Free energy of the spin-½ Ising antiferromagnet in a tilted field on the CdSO₄ net with two types of bond at T = 2

The infinite CdSO₄ net has sites A and B in each cell (x,y,z). With a bare letter meaning cell 0, the bonds of type 1 are the translates of A–B and A–B(0,0,−1); those of type 2 are the translates of A–A(0,1,0) and B–B(1,0,0). Each site has Pauli matrices X, Y, Z, and H is the sum of ZᵢZⱼ over bonds of type 1, (1/2) ZᵢZⱼ over bonds of type 2 and −Xᵢ − Zᵢ over sites. Bound f = −T ln tr e^(−H/T) per site.

Bounds are rounded outwards (lower ones down, upper ones up). Gaps and their scale Δ come from the printed numbers, and Δ is rounded up.

Cover the lattice with copies of a tile of N sites. The product of their Gibbs states gives Nf ≤ −T ln tr e^(−H_tile/T) + ⟨cut bonds⟩ (Gibbs–Bogoliubov).

The tile 1 = A, 2 = B has these levels.
on ↑↑, ↑↓, ↓↑, ↓↓, [−1, −1, −1, 0; −1, −1, 0, −1; −1, 0, −1, −1; 0, −1, −1, 3] gives −2.604, −1, 0.110, 3.494
With them unrounded, the trace is e^(1.301938) + e^(1/2) + e^(−0.05496) + e^(−1.7470) ≈ 6.4460, and the cut bonds add 0.1442, so f ≤ −1.7913.

The tile 1 = B(0,0,−1), 2 = A, 3 = B, 4 = A(0,0,1), repeated by (1,0,0), (0,1,0) and (0,0,2), has these levels.
−5.365, −4.390, −3.267, −2.803, −2.488, −1.447, −1, −0.528, 0.301, 0.459, 0.713, 2.090, 2.570, 3.645, 3.691, 7.820
With them unrounded, the trace is e^(2.68) + e^(2.20) + e^(1.63) + e^(1.40) + e^(1.24) + … ≈ 44.59, and the cut bonds add 0.215, so f ≤ −1.8450.

These are the bounds from the tiles found to keep the most squared coupling, with times that leave out that search.
N | bonds kept | f ≤ | time
2 | 1 of 4 | −1.7913 | <0.01 s
4 | 3 of 8 | −1.8450 | <0.01 s
6 | 5 of 12 | −1.8659 | <0.01 s
8 | 7 of 16 | −1.8769 | 0.04 s
10 | 9 of 20 | −1.8835 | 1 s

Now order the sites by z, then y, then x, then letter. Give each a shield, a few earlier sites, and let h be its bonds to earlier sites plus its field. By strong subadditivity, f is at least the mean over sites of ⟨h⟩ − T[S(site and shield) − S(shield)]. Each term alone is at least −T ln λmax(R), where R is e^(−h/T) traced over the site.
A has the earlier neighbours A(0,−1,0), B(0,0,−1), and R has eigenvalues 2.321 (×2), 2.869, 4.103. Its shield then grows by B(−1,0,0), B(0,1,−1).
B has the earlier neighbours A, B(−1,0,0), and R has eigenvalues 2.321 (×2), 2.869, 4.103. Its shield then grows by B(0,−1,0), B(1,0,−1).
So −ln(4.103 × 4.103) gives f ≥ −2.83. The Markov entropy decomposition instead minimizes that mean over density matrices that agree wherever their images under H's symmetries overlap, with shields grown to k sites. Its gap to the best tiling's f ≤ −1.8835 is given relative to Δ = 0.632, the most that the best lower bound lets f lie below −T ln 2.
k | unknown averages | f ≥ | gap/Δ | time
2 | 29 | −2.1213 | 38% | 0.1 s
3 | 211 | −2.0430 | 25% | 0.5 s
4 | 863 | −2.0173 | 21% | 4 s

These are some uncertified averages in the density matrices that attain those bounds, with a dash where none of them holds the sites.
average | k = 2 | k = 3 | k = 4
⟨ZZ⟩ on A, B | −0.511 | −0.491 | −0.451
⟨ZZ⟩ on A, A(0,1,0) | −0.506 | −0.402 | −0.384
⟨X⟩ on A | 0.327 | 0.357 | 0.364
⟨Z⟩ on A | 0.121 | 0.120 | 0.127
⟨ZZ⟩ on A, B(−1,0,0) | 0.896 | 0.516 | 0.416
⟨ZZ⟩ on A(0,−1,0), B(−1,0,0) | – | −0.670 | −0.697
⟨ZZ⟩ on B(0,0,−1), B(−1,0,0) | – | −0.705 | −0.374
⟨ZZ⟩ on B, B(0,−1,0) | – | −0.318 | −0.374
⟨ZZ⟩ on B(−1,0,0), B(0,−1,0) | – | 0.566 | 0.853

With translations as the only lattice symmetry, k = 3 gives −2.0814. For comparison, the high-temperature series −T ln 2 − (13/8)T⁻¹ + (3/2)T⁻² − (463/192)T⁻³ is no bound. It is set beside the bounds on f here.
T | k = 3 ≥ | tiles ≤ | series
8 | −5.736 | −5.706 | −5.730
4 | −3.136 | −3.065 | −3.123
2 | −2.043 | −1.883 | −2.125
1 | −1.730 | −1.439 | −3.230
1/2 | −1.692 | −1.305 | −16.888